Sturmian bounds for H₆⁵⁺ as a piece of the triangular lattice

Nuclei 1–6, each of charge 1, are fixed in the xy plane at (0,0), (2,0), (2,2), (3,1), (5,1) and (7,1), with x in units of 0.5 and y in units of 0.5√3. An electron in ℝ³, at distances r₁, …, r₆ from them, has H = −½Δ − 1/r₁ − … − 1/r₆ in atomic units. We enclose its ground energy E.

Bounds are rounded outwards (lower ones down, upper ones up), and the ratios Mv/v up for E's lower bound and down for its upper one. Gaps and percentages of −E come from the printed bounds.

The point group is Cs, and no two sites are equivalent. The table gives the distances Rᵢⱼ, the potential of the other charges Zⱼ, and ⟨H⟩ (rounded up) in each nucleus's own 1s orbital. Distances, overlaps and matrices are shown rounded, but used unrounded.
site | to 1 | to 2 | to 3 | to 4 | to 5 | to 6 | Σ Zⱼ/Rᵢⱼ | 1s energy
1 | 0 | 1 | 2 | 1.73 | 2.65 | 3.61 | 2.73 | −2.87
2 | 1 | 0 | 1.73 | 1 | 1.73 | 2.65 | 3.53 | −3.38
3 | 2 | 1.73 | 0 | 1 | 1.73 | 2.65 | 3.03 | −3.12
4 | 1.73 | 1 | 1 | 0 | 1 | 2 | 4.08 | −3.68
5 | 2.65 | 1.73 | 1.73 | 1 | 0 | 1 | 3.53 | −3.38
6 | 3.61 | 2.65 | 2.65 | 2 | 1 | 0 | 2.53 | −2.72
Site 4 gives E ≤ −3.68, and merging all 6 units of charge gives E ≥ −18.

In the inner product of −½Δ + k²/2, k/rᵢ = Σₙ Pᵢₙ/n, where Pᵢₙ projects on the n² Sturmians of shell n about site i (hydrogen orbitals, all with exponent k). So H ≥ −k²/2 exactly when K = Σ ZᵢPᵢₙ/n is at most k (Birman–Schwinger). Past shell N, replacing 1/n by 1/(N+1) raises K and gives a lower bound on E, while replacing it by 0 gives an upper bound. As Σₙ Pᵢₙ = 1, either leaves a finite matrix.

For N = 1, K ≤ 3 + ½Σ ZᵢPᵢ₁, and that sum's nonzero eigenvalues are those of Mᵢⱼ = S(Rᵢⱼ)Zⱼ, with the overlap S(R) = (1+kR)e^(−kR). For a positive v, the top one lies between the least and greatest (Mv)ᵢ/vᵢ (Collatz–Wielandt). At k = 3.7, S(1) = 0.116, S(1.73) = 0.012, S(2) = 0.0051, S(2.65) = 0.00060 and the rest are under 0.0005. Here are M and a v:
M | 1 | 2 | 3 | 4 | 5 | 6 | v | Mv/v
1 | 1 | 0.116 | 0.005 | 0.012 | 0.001 | <0.001 | 1 | 1.135
2 | 0.116 | 1 | 0.012 | 0.116 | 0.012 | 0.001 | 1 | 1.258
3 | 0.005 | 0.012 | 1 | 0.116 | 0.012 | 0.001 | 1 | 1.147
4 | 0.012 | 0.116 | 0.116 | 1 | 0.116 | 0.005 | 1 | 1.366
5 | 0.001 | 0.012 | 0.012 | 0.116 | 1 | 0.116 | 1 | 1.258
6 | <0.001 | 0.001 | 0.001 | 0.005 | 0.116 | 1 | 1 | 1.123
So K ≤ 3 + 1.366/2 ≤ 3.7, and E ≥ −6.845.
For the upper bound, K ≥ Σ ZᵢPᵢ₁. At k = 2, S(1) = 0.406, S(1.73) = 0.140, S(2) = 0.092, S(2.65) = 0.032 and S(3.61) = 0.0061. Here are M and a v:
M | 1 | 2 | 3 | 4 | 5 | 6 | v | Mv/v
1 | 1 | 0.406 | 0.092 | 0.140 | 0.032 | 0.006 | 8 | 2.033
2 | 0.406 | 1 | 0.140 | 0.406 | 0.140 | 0.032 | 12 | 2.038
3 | 0.092 | 0.140 | 1 | 0.406 | 0.140 | 0.032 | 10 | 2.022
4 | 0.140 | 0.406 | 0.406 | 1 | 0.406 | 0.092 | 15 | 2.004
5 | 0.032 | 0.140 | 0.140 | 0.406 | 1 | 0.406 | 11 | 2.077
6 | 0.006 | 0.032 | 0.032 | 0.092 | 0.406 | 1 | 6 | 2.097
So K reaches 2.004 ≥ 2, and E ≤ −2.

More shells, with k tuned, give these bounds in interval arithmetic. Only functions invariant under Cs are needed, as the ground state is positive.
N | functions | tail 6/(N+1) | lower | upper | gap/(−E) | time
1 | 6 | 3 | −6.59 | −2.03 | 107% | 20 ms
2 | 24 | 2 | −4.75 | −3.03 | 40% | 20 ms
3 | 60 | 3/2 | −4.39 | −3.73 | 16% | 20 ms
4 | 120 | 6/5 | −4.31 | −4.06 | 5.9% | 30 ms
6 | 336 | 6/7 | −4.269 | −4.228 | 0.96% | 90 ms
8 | 720 | 2/3 | −4.263 | −4.247 | 0.38% | 0.4 s
11 | 1716 | 1/2 | −4.2593 | −4.2535 | 0.14% | 3.3 s
From N = 6 to 11 the gap falls like N^−3.2. The upper bound passes site 4's −3.68 by N = 3. An uncertified Ritz calculation in 294 Gaussians gives −4.2571.

A cut only misprices the weight beyond it. Here, uncertified, are the N = 11 trial state's weights ⟨Pᵢₙ⟩ in percent, the Gaussians' ⟨1/rᵢ⟩ = −∂E/∂Zᵢ, and the same derivative of the N = 2 lower bound.
site | n=1 | 2 | 3 | 4 | 5 | 6 | n>6 | ⟨1/rᵢ⟩ | at N=2
1 | 4.9 | 16.9 | 31.2 | 27.5 | 11.9 | 3.5 | 4.1 | 0.641 | 0.936
2 | 25.3 | 36.5 | 27.2 | 7.9 | 1.3 | 0.7 | 1.1 | 1.04 | 1.30
3 | 14.2 | 33.9 | 35.9 | 11.8 | 1.8 | 1.0 | 1.4 | 0.880 | 1.09
4 | 56.3 | 34.2 | 6.8 | 1.7 | 0.4 | 0.2 | 0.4 | 1.44 | 1.70
5 | 21.7 | 32.9 | 30.7 | 10.6 | 2.1 | 0.7 | 1.3 | 0.974 | 1.20
6 | 2.1 | 9.1 | 22.4 | 29.9 | 21.6 | 8.2 | 6.7 | 0.528 | 0.844
So ⟨−½Δ⟩ ≈ −4.257 + 0.641 + 1.04 + 0.880 + 1.44 + 0.974 + 0.528 ≈ 1.2. Cutting only some sites from 8 shells to 2 drops the lower bound from −4.263 to −4.439 for {6} (4.1% of −E), −4.382 for {1} (2.8%), −4.301 for {3} (0.89%), −4.298 for {5} (0.82%), −4.290 for {2} (0.63%) and −4.270 for {4} (0.16%).

Taking one nucleus away, with the others fixed, releases its repulsion less the rise in E:
removed | N | new E | repulsion lost | net energy released
1 | 12 | [−3.6839, −3.6804] | [2.7326, 2.7327] | [2.1537, 2.1631]
2 | 10 | [−3.3978, −3.3906] | [3.5326, 3.5327] | [2.663, 2.677]
3 | 10 | [−3.4847, −3.4775] | [3.0326, 3.0327] | [2.250, 2.264]
4 | 10 | [−3.0525, −3.0449] | [4.0773, 4.0774] | [2.862, 2.877]
5 | 10 | [−3.4529, −3.4456] | [3.5326, 3.5327] | [2.718, 2.733]
6 | 10 | [−3.7709, −3.7659] | [2.5332, 2.5333] | [2.039, 2.051]
Losing nucleus 4 provably releases most among these.